Charge transfer with four strictly correlated electrons on 7 sites of a square lattice

A finite lattice model has four electrons, at most one per site. The sites are A (0,0), B (1,0), C (4,0), D (3,1), E (4,1), F (6,1), G (6,2):

  A B     C
        D E   F
              G

The softened Coulomb pair energy 120/√(r² + 1) is rounded to w = 85, 69, 54, 49, 40, 38, 36, 29, 28, 23, 22, 19, 19 at squared distances r² = 1, 2, 4, 5, 8, 9, 10, 16, 17, 26, 29, 37, 40. For 0 ≤ x ≤ 0.8 the mean occupations are ρ = A 0.5, B 0.2 + x, C 0.3, D 0.9, E 0.9 − x, F 1 − x, G 0.2 + x. A plan is a mixture of configurations (lists of occupied sites) with these means, and V(x) is the least mean repulsion of any plan.

The pair energies are
   B  C  D  E  F  G
A 85 29 36 28 19 19
B    38 49 36 23 22
C       69 85 49 40
D          85 38 36
E             54 49
F                85

Lower bounds. For a potential u on the sites, let c be the least of repulsion minus summed u over the 35 configurations. Averaging over a plan gives V(x) ≥ c + Σ u_i ρ_i(x), a line of slope u_B + u_G − u_E − u_F. Each u below is optimal at the stated x, and a configuration that attains c is in brackets.
1. At x = 0, u = (0, 25, 120, 120, 150, 103, 87) has c = 260 − 373 = −113 (ADEF) and Σuρ = 404.4 − 141x, so V ≥ 291.4 − 141x.
2. At x = 0.8, u = (0, 25, 7, 38, 30, 6, 3) has c = 250 − 69 = 181 (ABDF) and Σuρ = 74.9 − 8x, so V ≥ 255.9 − 8x.
3. Lines 1 and 2 cross at x ≈ 0.27, where u = (0, 25, 89, 96, 112, 88, 80) has c = 229 − 265 = −36 (ACDG) and Σuρ = 322.9 − 95x, so V ≥ 286.9 − 95x.
4. Lines 1 and 3 cross at x ≈ 0.10, where u = (0, 25, 119, 119, 149, 102, 87) has c = 260 − 370 = −110 (ADEF) and Σuρ = 401.3 − 139x, so V ≥ 291.3 − 139x.
5. Lines 2 and 3 cross at x ≈ 0.36, where u = (0, 25, 33, 40, 56, 32, 24) has c = 245 − 113 = 132 (ABEF) and Σuρ = 138.1 − 39x, so V ≥ 270.1 − 39x.
6. Lines 2 and 5 cross at x ≈ 0.46, where u = (0, 25, 12, 40, 35, 11, 3) has c = 250 − 76 = 174 (ABDF) and Σuρ = 87.7 − 18x, so V ≥ 261.7 − 18x.
7. Lines 2 and 6 cross at x = 0.58, where u = (0, 25, 10, 38, 33, 9, 3) has c = 250 − 72 = 178 (ABDF) and Σuρ = 81.5 − 14x, so V ≥ 259.5 − 14x.

Upper bounds. At both ends, and wherever the highest line changes, a plan attains it:
x = 0: 0.5 ADEF + 0.1 BCEF + 0.1 BDEF + 0.1 CDEF + 0.1 CDFG + 0.1 DEFG costs 0.5·260 + 0.1·285 + 0.1·285 + 0.1·380 + 0.1·317 + 0.1·347 = 291.4.
Lines 1 and 4, x = 0.1/2 = 0.05: 0.5 ADEF + 0.15 BDEF + 0.15 CDFG + 0.1 BCEF + 0.05 CDEG + 0.05 DEFG costs 0.5·260 + 0.15·285 + 0.15·317 + 0.1·285 + 0.05·364 + 0.05·347 = 284.35.
Lines 4 and 3, x = 4.4/44 = 0.1: 0.5 ADEF + 0.2 BDEF + 0.2 CDFG + 0.1 BCEG costs 0.5·260 + 0.2·285 + 0.2·317 + 0.1·270 = 277.4.
Lines 3 and 5, x = 16.8/56 = 0.3: 0.5 ADEF + 0.3 BCDG + 0.1 BDFG + 0.1 BEFG costs 0.5·260 + 0.3·254 + 0.1·253 + 0.1·269 = 258.4.
Lines 5 and 6, x = 8.4/21 = 0.4: 0.3 ADEF + 0.2 BCDG + 0.2 BDFG + 0.1 ABEF + 0.1 ACDG + 0.1 BDEG costs 0.3·260 + 0.2·254 + 0.2·253 + 0.1·245 + 0.1·229 + 0.1·277 = 254.5.
Lines 6 and 7, x = 2.2/4 = 0.55: 0.25 ACDG + 0.25 BDEG + 0.2 BDFG + 0.15 ABDF + 0.1 ABEF + 0.05 BCDG costs 0.25·229 + 0.25·277 + 0.2·253 + 0.15·250 + 0.1·245 + 0.05·254 = 251.8.
Lines 7 and 2, x = 3.6/6 = 0.6: 0.2 ABDF + 0.2 ACDG + 0.2 BDEG + 0.2 BDFG + 0.1 ABEG + 0.1 BCDG costs 0.2·250 + 0.2·229 + 0.2·277 + 0.2·253 + 0.1·239 + 0.1·254 = 251.1.
x = 0.8: 0.4 ABDG + 0.3 BCDG + 0.2 BDFG + 0.1 ABEG costs 0.4·247 + 0.3·254 + 0.2·253 + 0.1·239 = 249.5.
Mixing neighbouring plans attains it in between, so V is exact throughout. Its greatest sag below its end-to-end chord is 17.29, and relative to that the largest gap was 45% with 2 lines, 18% with 3 or 4, 7.1% with 5 and 0.69% with 6.

At a kink two potentials are optimal, so their difference stops a combination of counts n from fluctuating:
x | slope | in every optimal plan
0.05 | −141 → −139 | n(ABG) = 1
0.1 | −139 → −95 | 37n(E) + 30n(C) + 23n(D) + 14n(F) + 7n(G) = 74, and also n(CDE) = 2
0.3 | −95 → −39 | n(AB) = 1
0.4 | −39 → −18 | n(ABD) = 2
0.55 | −18 → −14 | n(ABG) = 2
0.6 | −14 → −8 | n(CEF) = 1
For any bias b between −95 and −39, V(x) − bx is least at x = 0.3.